Is the CCSD density matrix that of any state? Aminoborane (H₂BNH₂) with B–H at 2.4 Å, (10e, 10o)

The model geometry is planar C2v, with these bond lengths in Å: B–N 1.39; B–H1, B–H2 1.21; N–H3, N–H4 1.01. Angles: H1–B–N 119°, H3–N–B 123°. From there B–H1 and B–H2 are set to 2.4 Å, the pieces moving rigidly. H is the Coulomb Hamiltonian of 10 electrons in the 10 natural orbitals of a ¹A₁ CASSCF/cc-pVDZ solution, with 3 inner orbitals (3 a₁) kept full. This finite model is defined by its integrals in double precision, and its lower bounds say nothing about the continuum.

Orbitals (C2v labels; main atomic weights):
1 (a₁): σ(N–H); N 2p 38%, H3/H4 1s 35%
2 (b₂): σ(N–H); N 2p 61%, H3/H4 1s 35%
3 (b₁): π(B–N); N 2p 81%, B 2p 18%
4 (a₁): σ(B–H); B 2s 40%, H1/H2 1s 34%
5 (b₂): σ(B–H); H1/H2 1s 72%, B 2p 26%
6 (a₁): σ*(B–H); H1/H2 1s 65%, B 2s 23%
7 (b₂): σ*(B–H); B 2p 69%, H1/H2 1s 27%
8 (b₁): π*(B–N); B 2p 51%, N 2p 15%, non-valence 34%
9 (a₁): σ*(N–H); H3/H4 1s 58%, N 2s 18%
10 (b₂): σ*(N–H); H3/H4 1s 56%, N 2p 33%

The determinant Φ with occupations |2222200000⟩ lies at −81.1689 hartree. E is H's lowest singlet eigenvalue, in millihartree (mEh) from there, and −E will be called the correlation energy. Which positivity conditions do the CCSD moments break, and does that take the CCSD energy below E?

Energy bounds are rounded outwards (lower ones down, upper ones up), and the Hartree–Fock, MP2, CCSD and CCSD(T) energies towards E. The bounds' gaps, and the percentages that follow, come from the printed numbers.

⟨H⟩ is linear in the one- and two-electron density matrices (the moments), so its minimum under conditions that every state obeys is a lower bound, here certified in interval arithmetic. The minimizing moments are called the optimum. With annihilators a, occupations n = a†a and their total N, ⟨B†B⟩ ≥ 0 for any linear combination B of monomials aa (D), a†a† (Q) or a†a (G). For aaa (T1) or a†aa (T2), the three-electron terms cancel in ⟨B†B + BB†⟩ ≥ 0. The moments are spin-invariant, and obey the sum rules ⟨X(N − 10)⟩ = ⟨XS_z⟩ = 0 for X = 1 or a†a.

Full CI (5,068 ¹A₁ functions) gives a state Ψ with the leading weights |2222200000⟩ 0.710, |2222020000⟩ 0.122, |2221111000⟩ 0.091, |2220220000⟩ 0.015, |2220022000⟩ 0.0085, |2220202000⟩ 0.0083. Ψ proves E ≤ −200.682 and is numerically exact, so a lower bound's gap to that is its own slack. MP2, CCSD (iterated from the CISD amplitudes) and CCSD(T) are floating-point values for the same H, on the restricted Hartree–Fock solution that Φ relaxes to. Its HOMO–LUMO gap is 0.32 hartree. In mEh from Φ, it lies at −0.530, MP2 at −127.626, CCSD at −198.798 and CCSD(T) at −200.877.

The CCSD moments are symmetrized matrix elements between its left (Λ) and right states. They obey the sum rules and give its energy, but since the two states differ, squares need not be positive. Like the optima, they are uncertified. In this selection, n with no arrow counts both spins, and S is an orbital's spin.
rounded mean of | Ψ | CCSD | DQG+T1+T2 | DQG
n₁ | 1.980 | 1.980 | 1.980 | 1.976
n₂ | 1.978 | 1.979 | 1.978 | 1.975
n₃ | 1.973 | 1.973 | 1.972 | 1.964
n₄ | 1.833 | 1.847 | 1.833 | 1.832
n₅ | 1.616 | 1.585 | 1.616 | 1.607
n₆ | 0.402 | 0.427 | 0.403 | 0.411
n₇ | 0.149 | 0.141 | 0.149 | 0.152
n₈ | 0.027 | 0.027 | 0.028 | 0.035
n₉ | 0.022 | 0.021 | 0.022 | 0.025
n₁₀ | 0.020 | 0.019 | 0.020 | 0.024
a†₆↑a†₆↓a₅↓a₅↑ | −0.313 | −0.343 | −0.313 | −0.324
a†₆↑a†₆↓a₄↓a₄↑ | −0.115 | −0.086 | −0.116 | −0.124
a†₇↑a†₇↓a₄↓a₄↑ | −0.113 | −0.138 | −0.112 | −0.135
S₄·S₅ | −0.064 | −0.062 | −0.063 | −0.054
S₄·S₆ | −0.027 | −0.033 | −0.027 | −0.029

An eigenvalue is the least value of a condition's mean square over B with coefficients of norm 1. For the CCSD moments:
condition | eigenvalue | its operator B
D | −0.0049 | 0.89 a₇↓a₇↑ − 0.37 a₆↓a₆↑ − 0.13 a₇↓a₅↑ + 0.13 a₇↑a₅↓ − 0.12 a₅↓a₅↑ + …
Q | −0.0053 | 0.73 a†₄↑a†₄↓ − 0.61 a†₅↑a†₅↓ − 0.21 a†₆↑a†₆↓ − 0.12 a†₄↑a†₆↓ + 0.12 a†₄↓a†₆↑ + …
G | −0.0049 | 0.55 a†₅↑a₇↑ + 0.55 a†₅↓a₇↓ − 0.41 a†₄↑a₆↑ − 0.41 a†₄↓a₆↓ + 0.11 a†₆↑a₄↑ + …
T1 | −0.0032 | 0.70 a₆↓a₆↑a₄↑ − 0.55 a₇↓a₇↑a₄↑ + 0.28 a₅↓a₅↑a₄↑ − 0.18 a₇↑a₅↓a₄↑ + 0.17 a₇↓a₅↑a₄↑ + …
T2 | −0.012 | 0.42 a†₅↓a₆↓a₆↑ − 0.37 n₆↓a₅↑ − 0.35 n₆↑a₅↑ − 0.30 n₇↑a₅↑ − 0.30 a†₇↓a₆↓a₄↑ + …

CCSD violates D, for example on orbitals 4 [σ(B–H)] and 6, 7 [σ*(B–H)]. Take B₁ = a₄↓a₄↑, B₂ = a₆↓a₆↑ and B₃ = a₇↓a₇↑.
rounded mean of | Ψ | CCSD
B₁†B₁ = n₄↑n₄↓ | 0.868 | 0.874
B₂†B₂ = n₆↑n₆↓ | 0.153 | 0.164
B₃†B₃ = n₇↑n₇↓ | 0.026 | 0.021
B₁†B₂ = a†₄↑a†₄↓a₆↓a₆↑ | −0.115 | −0.086
B₁†B₃ = a†₄↑a†₄↓a₇↓a₇↑ | −0.113 | −0.138
B₂†B₃ = a†₆↑a†₆↓a₇↓a₇↑ | 0.040 | 0.037
For B = B₁ − B₂ + 6B₃, the last column gives ⟨B†B⟩ = 0.874 + 0.164 + 36×0.021 + 2×0.086 − 12×0.138 − 12×0.037 = −0.134, against 0.351 in Ψ.

CCSD violates Q, for example on orbitals 4, 5 [σ(B–H)] and 7 [σ*(B–H)]. Take B₁ = a†₇↑a†₇↓, B₂ = a†₅↑a†₅↓ and B₃ = a†₄↑a†₄↓.
rounded mean of | Ψ | CCSD
B₁†B₁ = (1−n₇↑)(1−n₇↓) = 1 − n₇↑ − n₇↓ + n₇↑n₇↓ | 0.8772 | 0.8800
B₂†B₂ = (1−n₅↑)(1−n₅↓) = 1 − n₅↑ − n₅↓ + n₅↑n₅↓ | 0.1434 | 0.1579
B₃†B₃ = (1−n₄↑)(1−n₄↓) = 1 − n₄↑ − n₄↓ + n₄↑n₄↓ | 0.0349 | 0.0272
B₁†B₂ = a₇↓a₇↑a†₅↑a†₅↓ = a†₅↑a†₅↓a₇↓a₇↑ | −0.0806 | −0.0531
B₁†B₃ = a₇↓a₇↑a†₄↑a†₄↓ = a†₄↑a†₄↓a₇↓a₇↑ | −0.1127 | −0.1375
B₂†B₃ = a₅↓a₅↑a†₄↑a†₄↓ = a†₄↑a†₄↓a₅↓a₅↑ | 0.0519 | 0.0477
For B = B₁ − B₂ + 6B₃, the last column gives ⟨B†B⟩ = 0.8800 + 0.1579 + 36×0.0272 + 2×0.0531 − 12×0.1375 − 12×0.0477 = −0.0991, against 0.4630 in Ψ.

CCSD violates G, for example on orbitals 4, 5 [σ(B–H)] and 6, 7 [σ*(B–H)]. Take B₁ = a†₇↑a₄↓, B₂ = a†₅↑a₆↓ and B₃ = a†₄↑a₇↓.
rounded mean of | Ψ | CCSD
B₁†B₁ = n₄↓(1−n₇↑) = n₄↓ − n₄↓n₇↑ | 0.8911 | 0.9024
B₂†B₂ = (1−n₅↑)n₆↓ = n₆↓ − n₅↑n₆↓ | 0.1666 | 0.1866
B₃†B₃ = (1−n₄↑)n₇↓ = n₇↓ − n₄↑n₇↓ | 0.0489 | 0.0495
B₁†B₂ = a†₄↓a₇↑a†₅↑a₆↓ = −a†₄↓a†₅↑a₇↑a₆↓ | 0.1634 | 0.1615
B₁†B₃ = a†₄↓a₇↑a†₄↑a₇↓ = −a†₄↑a†₄↓a₇↓a₇↑ | 0.1127 | 0.1375
B₂†B₃ = a†₆↓a₅↑a†₄↑a₇↓ = −a†₄↑a†₆↓a₇↓a₅↑ | 0.0771 | 0.0941
For B = B₁ + 4B₂ − 10B₃, the last column gives ⟨B†B⟩ = 0.9024 + 16×0.1866 + 100×0.0495 + 8×0.1615 − 20×0.1375 − 80×0.0941 = −0.1480, against 1.3319 in Ψ.

CCSD violates T1, for example on orbitals 4, 5 [σ(B–H)] and 6, 7 [σ*(B–H)]. Take B₁ = a₅↓a₅↑a₄↑, B₂ = a₆↓a₆↑a₄↑ and B₃ = a₇↓a₇↑a₄↑ (braces are anticommutators).
rounded mean of | Ψ | CCSD
{B₁†, B₁} = n₄↑n₅↑n₅↓ + (1−n₄↑)(1−n₅↑)(1−n₅↓) = 1 − n₄↑ − n₅↑ − n₅↓ + n₄↑n₅↑ + n₄↑n₅↓ + n₅↑n₅↓ | 0.7448 | 0.7158
{B₂†, B₂} = n₄↑n₆↑n₆↓ + (1−n₄↑)(1−n₆↑)(1−n₆↓) | 0.1351 | 0.1725
{B₃†, B₃} = n₄↑n₇↑n₇↓ + (1−n₄↑)(1−n₇↑)(1−n₇↓) | 0.0236 | 0.0131
{B₁†, B₂} = [n₄↑ + (1−n₄↑)]a†₅↑a†₅↓a₆↓a₆↑ = a†₅↑a†₅↓a₆↓a₆↑ | −0.3134 | −0.3429
{B₁†, B₃} = [n₄↑ + (1−n₄↑)]a†₅↑a†₅↓a₇↓a₇↑ = a†₅↑a†₅↓a₇↓a₇↑ | −0.0806 | −0.0531
{B₂†, B₃} = [n₄↑ + (1−n₄↑)]a†₆↑a†₆↓a₇↓a₇↑ = a†₆↑a†₆↓a₇↓a₇↑ | 0.0399 | 0.0369
For B = 2B₁ + 5B₂ − 5B₃, the last column gives ⟨B†B + BB†⟩ = 4×0.7158 + 25×0.1725 + 25×0.0131 − 20×0.3429 + 20×0.0531 − 50×0.0369 = −0.1378, against 0.2957 in Ψ.

CCSD violates T2, for example on orbitals 5 [σ(B–H)] and 6, 7 [σ*(B–H)]. Take B₁ = a†₅↓a₇↑a₆↑, B₂ = a†₆↓a₇↑a₅↑ and B₃ = a†₇↓a₆↑a₅↑.
rounded mean of | Ψ | CCSD
{B₁†, B₁} = (1−n₅↓)n₆↑n₇↑ + n₅↓(1−n₆↑)(1−n₇↑) = n₅↓ − n₅↓n₆↑ − n₅↓n₇↑ + n₆↑n₇↑ | 0.7448 | 0.7157
{B₂†, B₂} = n₅↑(1−n₆↓)n₇↑ + (1−n₅↑)n₆↓(1−n₇↑) | 0.1354 | 0.1727
{B₃†, B₃} = n₅↑n₆↑(1−n₇↓) + (1−n₅↑)(1−n₆↑)n₇↓ | 0.0235 | 0.0130
{B₁†, B₂} = −[n₇↑ + (1−n₇↑)]a†₆↑a†₆↓a₅↓a₅↑ = −a†₆↑a†₆↓a₅↓a₅↑ | 0.3134 | 0.3429
{B₁†, B₃} = [n₆↑ + (1−n₆↑)]a†₇↑a†₇↓a₅↓a₅↑ = a†₇↑a†₇↓a₅↓a₅↑ | −0.0806 | −0.0531
{B₂†, B₃} = −[n₅↑ + (1−n₅↑)]a†₇↑a†₇↓a₆↓a₆↑ = −a†₇↑a†₇↓a₆↓a₆↑ | −0.0399 | −0.0369
For B = 2B₁ − 5B₂ − 5B₃, the last column gives ⟨B†B + BB†⟩ = 4×0.7157 + 25×0.1727 + 25×0.0130 − 20×0.3429 + 20×0.0531 − 50×0.0369 = −0.1357, against 0.3007 in Ψ.

The lower bounds L are:
conditions | L | gap over −E | seconds
DQ | −2064.011 | 928% | 0.3
DQG | −215.249 | 7.3% | 0.4
DQG+T1 | −204.907 | 2.1% | 1
DQG+T1+T2 | −201.104 | 0.21% | 8.2
Each comes with an identity ⟨H⟩ − L = a sum of squares, which holds for any moments that obey the sum rules. Split by condition, the certificates found give, in mEh:
certificate | moments | D | Q | G | T1 | T2 | rounding | ⟨H⟩ − L
DQ | Ψ | 847.991 | 1015.336 | – | – | – | 0.002 | 1863.329
DQ | CCSD | 851.037 | 1014.176 | – | – | – | 0.000 | 1865.213
DQG | Ψ | 2.142 | 1.468 | 10.956 | – | – | 0.001 | 14.567
DQG | CCSD | 2.126 | 1.561 | 12.764 | – | – | 0.000 | 16.451
DQG+T1 | Ψ | 0.139 | 0.113 | 1.650 | 2.321 | – | 0.002 | 4.225
DQG+T1 | CCSD | 0.206 | 0.145 | 2.760 | 2.997 | – | 0.001 | 6.109
DQG+T1+T2 | Ψ | 0.003 | 0.025 | 0.118 | 0.009 | 0.266 | 0.001 | 0.422
DQG+T1+T2 | CCSD | 0.009 | 0.092 | 0.452 | 0.058 | 1.695 | 0.000 | 2.306

CCSD is at least 1.884 mEh above E (about 0.94% of −E), although no state has its moments. CCSD(T) lies within the last pair of printed bounds, which do not say on which side of E it is. MP2 is at least 73.056 mEh above E (about 36% of −E).